Smearing bounds for a quantum plasma of three species

Point charges Z fill space on a rigid background of charge density −3/(4πr_s³), with Coulomb forces, in Hartree units. We bound the ground-state energy per particle, ε, at r_s = 0.03, 0.4, 2 and 15.

Species | Fixed share | Z | Mass | Statistics
A | 0.2 | 2 | 1 | Bose
B | 0.5 | 3 | 5 | Bose
C | 0.3 | 4 | 8 | Bose

Bounds are rounded outwards (lower ones down, upper ones up), and each species' trial energy is rounded up. Gaps come from the printed numbers.

Following Lieb and Narnhofer, smear each charge over a radius R, with a share Q(y) of it within yR. By Newton's theorem that lowers the repulsion, and with the self-energies Z²α/R added the electrostatic energy is positive. Here α = (1 + ∫₀¹Q²/y² dy)/2. The background costs ZβR²/(2r_s³) more, with β = ∫₀¹y² dQ. The best R = r_s∛(Zα/β) bounds the potential energy by −cZ^(5/3)/r_s, where c = (3/2)∛(α²β).

(a) The density ∝ y(1 + 3y³)(1 − y²) has Q = (7/5)y⁴ − (14/15)y⁶ + (12/5)y⁷ − (28/15)y⁹, so Q²/y² = (49/25)y⁶ − (196/75)y⁸ + (168/25)y⁹ + (196/225)y¹⁰ − (728/75)y¹¹ + (144/25)y¹² + (784/225)y¹³ − (224/25)y¹⁴ + (784/225)y¹⁶. Then 2α = 1 + 7/25 − 196/675 + 84/125 + 196/2475 − 182/225 + 144/325 + 56/225 − 224/375 + 784/3825 = 10104262/8204625, and β = 14/15 − 7/10 + 28/15 − 84/55 = 63/110. So ∛(α/β) = 1.024 and c ≤ 0.9017.

(b) The density ∝ (1 + 2y³)(1 − y⁴)/y has Q = (45/46)y² + (18/23)y⁵ − (15/46)y⁶ − (10/23)y⁹, so Q²/y² = (2025/2116)y² + (810/529)y⁵ − (675/1058)y⁶ + (324/529)y⁸ − (720/529)y⁹ + (225/2116)y¹⁰ − (360/529)y¹² + (150/529)y¹³ + (100/529)y¹⁶. Then 2α = 1 + 675/2116 + 135/529 − 675/7406 + 36/529 − 72/529 + 225/23276 − 360/6877 + 75/3703 + 100/8993 = 1805148/1285999, and β = 45/92 + 90/161 − 45/184 − 90/253 = 6345/14168. So ∛(α/β) = 1.162 and c ≤ 0.9064.

(c) The density ∝ (1 + 2y)(1 − y)²/y has Q = (10/3)y² − 5y⁴ + (8/3)y⁵, so Q²/y² = (100/9)y² − (100/3)y⁴ + (160/9)y⁵ + 25y⁶ − (80/3)y⁷ + (64/9)y⁸. Then 2α = 1 + 100/27 − 20/3 + 80/27 + 25/7 − 10/3 + 64/81 = 1150/567, and β = 5/3 − 10/3 + 40/21 = 5/21. So ∛(α/β) = 1.621 and c ≤ 0.9385.

The uniform ball has α = β = 3/5 and c = 9/10, the best of these. Here ⟨Z^(5/3)⟩ = 0.2 × 3.1748 + 0.5 × 6.2403 + 0.3 × 10.079 = 6.7788, which one radius for all would raise to ∛(⟨Z²⟩²⟨Z⟩) = ∛(10.1² × 3.1) = 6.8129. The kinetic energy is dropped. From above, bosons take a Bogoliubov state or a bcc crystal of Gaussians. The species are either mixed but independent, or apart in neutral domains, and the table has each one's energy per particle.

r_s | 0.03 | 0.4 | 2 | 15
ε ≥, uniform balls of one radius | −204.4 | −15.33 | −3.066 | −0.4088
ε ≥, (a) | −203.8 | −15.29 | −3.057 | −0.4075
ε ≥, (b) | −204.9 | −15.37 | −3.073 | −0.4097
ε ≥, (c) | −212.1 | −15.91 | −3.181 | −0.4242
ε ≥, uniform balls with R ∝ ∛Z | −203.4 | −15.26 | −3.051 | −0.4068
A mixed | −13.2 (Bogoliubov) | −1.32 (Bogoliubov) | −0.449 (crystal) | −0.0826 (crystal)
B mixed | −52.2 (Bogoliubov) | −7.77 (crystal) | −1.908 (crystal) | −0.2786 (crystal)
C mixed | −94.5 (crystal) | −13.83 (crystal) | −3.057 (crystal) | −0.4265 (crystal)
ε ≤, mixed | −57.0 | −8.29 | −1.960 | −0.2837
A apart | −23.3 (Bogoliubov) | −2.49 (Bogoliubov) | −0.680 (crystal) | −0.1529 (crystal)
B apart | −65.3 (Bogoliubov) | −9.37 (crystal) | −2.384 (crystal) | −0.3527 (crystal)
C apart | −113.3 (Bogoliubov) | −18.37 (crystal) | −4.139 (crystal) | −0.5833 (crystal)
ε ≤, apart | −71.3 | −10.69 | −2.569 | −0.3819
best gap/(0.9⟨Z^(5/3)⟩/r_s) | 65% | 30% | 16% | 6.1%